Casimir bounds for a Heisenberg magnet on the infinite square lattice of linked tetrahedra

Site i has spin sᵢ and spin vector Sᵢ (ħ = 1), for which its name also stands. Letters name the sites of a cell, subscripts give the cell's coordinates, and H is the sum of h over all translations. Enclose the ground-state energy per cell, e₀, for
  (a) h = 3a₀₀·b₀₀ + 3b₀₀·c₀₀ + 3c₀₀·d₀₀ + 3a₀₀·d₀₀ + 2a₀₀·c₀₀ + 2b₀₀·d₀₀ + a₁₀·c₀₀ + b₀₁·d₀₀, with all spins 1/2
  (b) h = a₀₀·b₀₀ + b₀₀·c₀₀ + c₀₀·d₀₀ + a₀₀·d₀₀ + 2a₀₀·c₀₀ + 2b₀₀·d₀₀ + a₁₀·c₀₀ + b₀₁·d₀₀, with all spins 1/2
  (c) h = 2a₀₀·b₀₀ + 2b₀₀·c₀₀ + 2c₀₀·d₀₀ + 2a₀₀·d₀₀ + 3a₀₀·c₀₀ + 3b₀₀·d₀₀ + a₁₀·c₀₀ + b₀₁·d₀₀, with all spins 3/2

(a) Giving each term its own lowest eigenvalue, e₀ ≥ −27/2. Larger blocks can do better, and the addition of angular momenta solves some of them. Translates of a term count as the same term.

If the spins of two groups of sites add up to p ≥ q, the scalar product of their spin vectors is at least −q(p + 1). Allowing stars (a site with some of its neighbours), write h as the sum of the left sides in
  a₀₀·(b₀₀ + d₀₀) ≥ −(1/2)·2 = −1
  a₁₀·(c₀₀ + b₁₀ + c₁₀ + d₁₀) ≥ −(1/2)·3 = −3/2
  b₀₁·(d₀₀ + a₀₁ + c₀₁ + d₀₁) ≥ −3/2
  c₀₀·(b₀₀ + d₀₀) ≥ −1
  c₀₀·(a₀₀ + b₀₀ + d₀₀) ≥ −(1/2)·(5/2) = −5/4
  d₀₀·(a₀₀ + b₀₀ + c₀₀) ≥ −5/4
The shared terms add up: 1 + 1 + 1 = 3 for a₀₀·b₀₀, a₀₀·d₀₀, b₀₀·c₀₀, c₀₀·d₀₀; 1 + 1 = 2 for a₀₀·c₀₀, b₀₀·d₀₀. So e₀ ≥ −15/2 = −7.5.

Over all pairs of a group with total spin S, Σ Sᵢ·Sⱼ = [S(S+1) − Σ sᵢ(sᵢ+1)]/2. Allowing fully connected groups, write h as the sum of the left sides in
  (1/2)a₁₀·(c₀₀ + b₁₀ + d₁₀) ≥ −(1/2)·(1/2)·(5/2) = −5/8
  (1/2)b₀₁·(d₀₀ + a₀₁ + c₀₁) ≥ −5/8
  (1/2)c₀₀·(b₀₀ + d₀₀ + a₁₀) ≥ −5/8
  (1/2)d₀₀·(a₀₀ + c₀₀ + b₀₁) ≥ −5/8
  2[a₀₀·b₀₀ + a₀₀·c₀₀ + a₀₀·d₀₀ + b₀₀·c₀₀ + b₀₀·d₀₀ + c₀₀·d₀₀] ≥ 2(0 − 4·(3/4))/2 = −3
Here 1/2 + 1/2 = 1 for a₁₀·c₀₀, b₀₁·d₀₀; 1/2 + 1/2 + 2 = 3 for a₀₀·b₀₀, a₀₀·d₀₀, b₀₀·c₀₀, c₀₀·d₀₀. So e₀ ≥ −11/2 = −5.5. Allowing bipartite blocks (two groups with every bond between them) gains nothing.

For an upper bound, take the state, repeated in every cell, with
  a₀₀ + c₀₀ (spin 1) and b₀₀ + d₀₀ (spin 1) coupled to spin 0, with scalar product −2
In a group of sites at its largest spin p, Sᵢ acts as sᵢ/p times the group's spin, and an inner bond gives sᵢsⱼ. A bond between separate factors of the state gives ⟨Sᵢᶻ⟩⟨Sⱼᶻ⟩. This gives ⟨h⟩ = 3·(−1/2) + 3·(−1/2) + 3·(−1/2) + 3·(−1/2) + 2·(1/4) + 2·(1/4) = −5.

Hence −5.5 ≤ e₀ ≤ −5, a gap of 10% of the trial energy's depth below the spectrum's mean (at 0).

(b) Term by term, e₀ ≥ −15/2.

Allowing stars, write h as the sum of the left sides in
  a₀₀·c₀₀ ≥ −(1/2)·(3/2) = −3/4
  b₀₀·d₀₀ ≥ −3/4
  (1/2)a₁₀·(c₀₀ + b₁₀ + c₁₀ + d₁₀) ≥ −(1/2)·(1/2)·3 = −3/4
  (1/2)b₀₁·(d₀₀ + a₀₁ + c₀₁ + d₀₁) ≥ −3/4
  (1/2)c₀₀·(a₀₀ + b₀₀ + d₀₀ + a₁₀) ≥ −3/4
  (1/2)d₀₀·(a₀₀ + b₀₀ + c₀₀ + b₀₁) ≥ −3/4
Here 1 + 1/2 + 1/2 = 2 for a₀₀·c₀₀, b₀₀·d₀₀; 1/2 + 1/2 = 1 for a₁₀·c₀₀, a₀₀·b₀₀, a₀₀·d₀₀, b₀₁·d₀₀, b₀₀·c₀₀, c₀₀·d₀₀. So e₀ ≥ −9/2 = −4.5.

Allowing fully connected groups, write h as the sum of the left sides in
  a₁₀·(c₀₀ + c₁₀) ≥ −1
  b₀₁·(d₀₀ + d₀₁) ≥ −1
  a₀₀·b₀₀ + a₀₀·c₀₀ + a₀₀·d₀₀ + b₀₀·c₀₀ + b₀₀·d₀₀ + c₀₀·d₀₀ ≥ (0 − 4·(3/4))/2 = −3/2
Here 1 + 1 = 2 for a₀₀·c₀₀, b₀₀·d₀₀. So e₀ ≥ −7/2 = −3.5. Allowing bipartite blocks gains nothing.

For an upper bound, take the state, repeated in every cell, with
  the singlets a₀₀·c₀₀ = b₀₀·d₀₀ = −3/4
This gives ⟨h⟩ = 2·(−3/4) + 2·(−3/4) = −3.

Hence −3.5 ≤ e₀ ≤ −3, a gap of 17% of the trial energy's depth below the spectrum's mean (at 0).

(c) Term by term, e₀ ≥ −60.

Allowing stars, write h as the sum of the left sides in
  a₀₀·c₀₀ ≥ −(3/2)·(5/2) = −15/4
  b₀₀·d₀₀ ≥ −15/4
  a₀₀·(b₀₀ + c₀₀ + d₀₀) ≥ −(3/2)·(11/2) = −33/4
  b₀₁·(d₀₀ + a₀₁ + c₀₁ + d₀₁) ≥ −(3/2)·7 = −21/2
  c₀₀·(a₀₀ + b₀₀ + d₀₀ + a₁₀) ≥ −21/2
  d₀₀·(a₀₀ + b₀₀ + c₀₀) ≥ −33/4
Here 1 + 1 + 1 = 3 for a₀₀·c₀₀, b₀₀·d₀₀; 1 + 1 = 2 for a₀₀·b₀₀, a₀₀·d₀₀, b₀₀·c₀₀, c₀₀·d₀₀. So e₀ ≥ −45.

Allowing fully connected groups, write h as the sum of the left sides in
  a₁₀·(c₀₀ + c₁₀) ≥ −(3/2)·4 = −6
  b₀₁·(d₀₀ + d₀₁) ≥ −6
  2[a₀₀·b₀₀ + a₀₀·c₀₀ + a₀₀·d₀₀ + b₀₀·c₀₀ + b₀₀·d₀₀ + c₀₀·d₀₀] ≥ 2(0 − 4·(15/4))/2 = −15
Here 1 + 2 = 3 for a₀₀·c₀₀, b₀₀·d₀₀. So e₀ ≥ −27. Allowing bipartite blocks gains nothing.

For an upper bound, take the state, repeated in every cell, with
  the singlets a₀₀·c₀₀ = b₀₀·d₀₀ = −15/4
This gives ⟨h⟩ = 3·(−15/4) + 3·(−15/4) = −45/2 = −22.5.

Hence −27 ≤ e₀ ≤ −22.5, a gap of 20% of the trial energy's depth below the spectrum's mean (at 0).